A strict-correlation bound on the ground state of two electrons hopping on 5 sites of a square lattice

A finite lattice model has two spin-polarized electrons, at most one per site. The sites are A (0,0), B (1,0), C (2,0), D (1,1), E (2,1):

  A B C
    D E

The Coulomb pair energy 60/r is rounded to w = 60, 42, 30, 27 at squared distances r² = 1, 2, 4, 5. A uniform field, adding 3 per unit of the first coordinate, gives the rounded site energies v = A 0, B 3, C 6, D 3, E 6. With n_i counting the particles on site i, the Hamiltonian is Ĥ = T + Σ v_i n_i + W, where W is the total repulsion and T hops with amplitude −t = −3 along the bonds AB, BC, BD, CE, DE. E₀ is its lowest eigenvalue.

Bounds are rounded outwards (lower ones down, upper ones up). Gaps come from the printed numbers.

The pair energies are
   B  C  D  E
A 60 30 42 27
B    60 60 42
C       42 60
D          60

Upper bounds. Without hopping, the best configuration (list of occupied sites) is AE, with repulsion 27 and site energy 6, so E₀ ≤ 33. A trial vector from diagonalizing 10 states gives E₀ ≤ 30.122, with ⟨n⟩ = A 0.98, B 0.02, C 0.24, D 0.04, E 0.72. Gaps are relative to the 2.878 that hopping gains.

Lower bounds. For any potential u, Ĥ = (T + Σ (v_i + u_i) n_i) + (W − Σ u_i n_i). The first part describes free fermions, and is at least the sum of its lowest filled levels, which are rounded down here. The second is classical, and is at least its minimum over the 10 configurations.
1. Take u = 0. The filled levels sum to −3.168 + 0.286 = −2.882. The classical minimum is 27, at AE. So E₀ ≥ 24.118 (gap 209%).
2. Take u = −v, which leaves bare hopping. The filled levels sum to −6.408 − 1.987 = −8.395. The classical minimum is 27 + 6 = 33, at AE. So E₀ ≥ 24.605 (gap 192%).
3. Take the mean field of the trial occupations, Σ_{j≠i} w_ij ⟨n_j⟩, rounded and shifted: u = (0, 76, 45, 66, 14). The filled levels sum to −0.115 + 19.528 = 19.413. The classical minimum is 60 − 142 = −82, at BD. So E₀ ≥ −62.587 (gap 3221%).
4. Maximize over u, which is Kohn–Sham theory with the strictly correlated functional, and round: u = (7, 22, 3, 15, 0). The filled levels sum to 3.457 + 6.501 = 9.958. The classical minimum is 30 − 10 = 20, at AC (tied with AD, AE and BE). So E₀ ≥ 29.958 (gap 5.7%).

Before u is rounded, mixtures of the free ground states and of the classical minima share one density, A 0.96, B 0.04, C 0.26, D 0.04, E 0.70 (uncertified). The determinant of the filled levels is itself a trial state, with energy at most 30.5. The gap of 0.164 has two sources: the trial vector lies 0.080 above step 4's sum of levels and 0.084 above its classical minimum. Six of the vector's likeliest configurations are
configuration | repulsion W | Σu | W − Σu above its minimum | probability
AE | 27 | 7 | 0 | 0.705
AC | 30 | 10 | 0 | 0.235
AD | 42 | 22 | 0 | 0.035
BE | 42 | 22 | 0 | 0.018
AB | 60 | 29 | 11 | 0.0038
BC | 60 | 25 | 15 | 0.0023

Changing the hopping, with u optimized anew and each gap relative to that hopping's gain:
t | E₀ ≥, with u = 0 | E₀ ≥, best u | E₀ ≤ | gap
1 | 28.5 | 32.5595 | 32.5655 | 1.4%
3 | 24.1 | 29.958 | 30.122 | 5.7%
10 | 5.3 | 14.50 | 16.00 | 8.8%
30 | −50.4 | −39.37 | −36.18 | 4.6%
100 | −246.1 | −234.41 | −230.40 | 1.5%